An organic radical with 16 nuclei, in a field

An electron spin 1/2 has H = 900 Sᶻ + Σ A S·I (model values, MHz) with 4 × ¹H (I = 1/2, A = 60), 2 × ²H (I = 1, A = 40), 2 × ¹⁴N (I = 1, A = 10), 1 × ¹H (I = 1/2, A = 5), 4 × ¹⁹F (I = 1/2, A = 2) and 3 × ¹⁹F (I = 1/2, A = −6). Bound the lowest energy E at M = Sᶻ + Σ Iᶻ = −13/2, −1/2 and 11/2.

Bounds are rounded outwards (lower ones down, upper ones up), and the pieces' minima and the coefficients in Hψ/ψ are rounded down. Gains and percentages come from the printed bounds.

A star of bonds has no sign problem, so by Perron–Frobenius each group's total spin K is maximal in the lowest state, K = (2, 2, 2, 1/2, 2, 3/2). Give each a piece A S·K + βSᶻ − μm, with m = Sᶻ + Kᶻ. These sum to H − μM if Σβ = 900 + 5μ, and then E ≥ μM + the sum of their minima. Their lower Breit–Rabi levels are −A/4 − μm − ½√(A²(K+½)² + 2Aβm + β²), or AK/2 ± β/2 − μm in the stretched states m = ±(K+½). With μ = 0, β = (470, 313, 79, 23, 15, 0) gives E ≥ −301.357 − 200.742 − 50.553 − 13.019 − 9.720 − 4.500 = −579.891 at every M.

Barta's bound is E ≥ min Hψ/ψ for any ψ > 0, with the off-diagonal elements made negative. View a group as 2K qubits with n up, and take ψ = Π zⁿ. To the diagonal energy, flip-flops add −Σ|A|z(2K − n)/2 with the electron up, and −Σ|A|n/(2z) with it down.

M = −13/2. The basis state Sᶻ = −1/2, Kᶻ = (2, −2, −2, −1/2, −2, −3/2) gives E ≤ −(900 + 60×2 − 40×2 − 10×2 − 5×1/2 − 2×2 + 6×3/2)/2 = −461.25. With μ = −26.4 the minima are:
  A = 60, β = 546.4, at m = 1/2: −15 + 13.2 − ½√(150² + 32784 + 546.4²) ≥ −299.221
  A = 40, β = 303.6, at m = −5/2 (stretched): 40 − 151.8 − 66 ≥ −177.800
  A = 10, β = −1.7, at m = −5/2 (stretched): 10 + 0.85 − 66 ≥ −55.150
  A = 5, β = −23.6, at m = −1 (stretched): 1.25 + 11.8 − 26.4 ≥ −13.350
  A = 2, β = −22.2, at m = −5/2 (stretched): 2 + 11.1 − 66 ≥ −52.900
  A = −6, β = −34.5, at m = −1: 1.5 − 26.4 − ½√(12² − 414 + 34.5²) ≥ −40.068
So E ≥ −299.221 − 177.800 − 55.150 − 13.350 − 52.900 − 40.068 + 171.6 = −466.889. With z = (5.87, 1.32, 0.166, 0.0767, 0.0293, 1), Hψ/ψ is at least:
  electron up, Σn = 3: −481.379 + 206.1n₁ + 46.4n₂ + 5.83n₃ + 2.691n₄ + 1.029n₅, least at (0, 0, 0, 0, 0, 3): −481.379
  electron down, Σn = 4: −341.25 − 35.111n₁ − 35.152n₂ − 35.121n₃ − 35.095n₄ − 35.13n₅, least at (0, 4, 0, 0, 0, 0): −481.858
So E ≥ −481.858 by Barta. Diagonalizing 154 states certifies [−466.4495, −466.4494], with ⟨Kᶻ⟩ ≈ (1.81, −1.82, −2.00, −0.50, −2.00, −1.50).

M = −1/2. The basis state Sᶻ = −1/2, Kᶻ = (2, 2, 0, −1/2, −2, −3/2) gives E ≤ −(900 + 60×2 + 40×2 − 5×1/2 − 2×2 + 6×3/2)/2 = −551.25. With μ = −5 the minima are:
  A = 60, β = 461, at m = 3/2: −15 + 7.5 − ½√(150² + 82980 + 461²) ≥ −289.458
  A = 40, β = 307, at m = 3/2: −10 + 7.5 − ½√(100² + 36840 + 307²) ≥ −190.310
  A = 10, β = 117, at m = −1/2: −2.5 − 2.5 − ½√(25² − 1170 + 117²) ≥ −62.324
  A = 5, β = 0, at m = −1 (stretched): 1.25 + 0 − 5 ≥ −3.750
  A = 2, β = 0, at m = −5/2 (stretched): 2 + 0 − 12.5 ≥ −10.500
  A = −6, β = −10, at m = −2 (stretched): −4.5 + 5 − 10 ≥ −9.500
So E ≥ −289.458 − 190.310 − 62.324 − 3.750 − 10.500 − 9.500 + 2.5 = −563.342. With z = (4.4, 4.4, 3.6, 1, 1, 1), Hψ/ψ is at least:
  electron up, Σn = 9: −626.25 + 162n₁ + 108n₂ + 23n₃ + 5n₄ + 2n₅, least at (0, 0, 1, 1, 4, 3): −590.25
  electron down, Σn = 10: −341.25 − 36.819n₁ − 24.546n₂ − 6.389n₃ − 5n₄ − 2n₅, least at (4, 4, 2, 0, 0, 0): −599.488
So E ≥ −599.488 by Barta. Diagonalizing 1224 states certifies [−556.2460, −556.2459], with ⟨Kᶻ⟩ ≈ (2.00, 2.00, 0.002, −0.50, −2.00, −1.50).

M = 11/2. The basis state Sᶻ = −1/2, Kᶻ = (2, 2, 2, 1/2, 1, −3/2) gives E ≤ −(900 + 60×2 + 40×2 + 10×2 + 5×1/2 + 2×1 + 6×3/2)/2 = −566.75. With μ = −1 the minima are:
  A = 60, β = 465, at m = 3/2: −15 + 1.5 − ½√(150² + 83700 + 465²) ≥ −297.413
  A = 40, β = 309, at m = 3/2: −10 + 1.5 − ½√(100² + 37080 + 309²) ≥ −197.287
  A = 10, β = 77, at m = 3/2: −2.5 + 1.5 − ½√(25² + 2310 + 77²) ≥ −48.075
  A = 5, β = 23, at m = 0: −1.25 − ½√(5² + 23²) ≥ −13.019
  A = 2, β = 24, at m = −1/2: −0.5 − 0.5 − ½√(5² − 48 + 24²) ≥ −12.758
  A = −6, β = −3, at m = −2 (stretched): −4.5 + 1.5 − 2 ≥ −5.000
So E ≥ −297.413 − 197.287 − 48.075 − 13.019 − 12.758 − 5.000 − 5.5 = −579.052. With z = (6.68, 10.5, 45.1, 91.1, 229, 1), Hψ/ψ is at least:
  electron up, Σn = 15: −3355.1 + 230.4n₁ + 230n₂ + 230.5n₃ + 230.25n₄ + 230n₅, least at (3, 4, 0, 1, 4, 3): −593.65
  electron down, Σn = 16: −341.25 − 34.492n₁ − 21.905n₂ − 5.111n₃ − 2.528n₄ − 1.005n₅, least at (4, 4, 4, 1, 3, 0): −592.825
So E ≥ −593.65 by Barta. Diagonalizing 290 states certifies [−571.5340, −571.5339], with ⟨Kᶻ⟩ ≈ (2.00, 2.00, 2.00, 0.50, 1.00, −1.50).

Each bound's distance from the upper end of E's enclosure, relative to that end's gain below the basis state. The last two bounds optimize a log ψ that is quadratic in the n's:
M | gain | pieces | Barta | quadratic, lower | quadratic, upper
−13/2 | 5.1994 | 8.5% | 296% | −466.482 (0.63%) | −466.4446 (0.092%)
−1/2 | 4.9959 | 142% | 866% | −557.05 (16%) | −556.2453 (0.012%)
11/2 | 4.7839 | 157% | 462% | −571.65 (2.4%) | −571.5338 (<0.01%)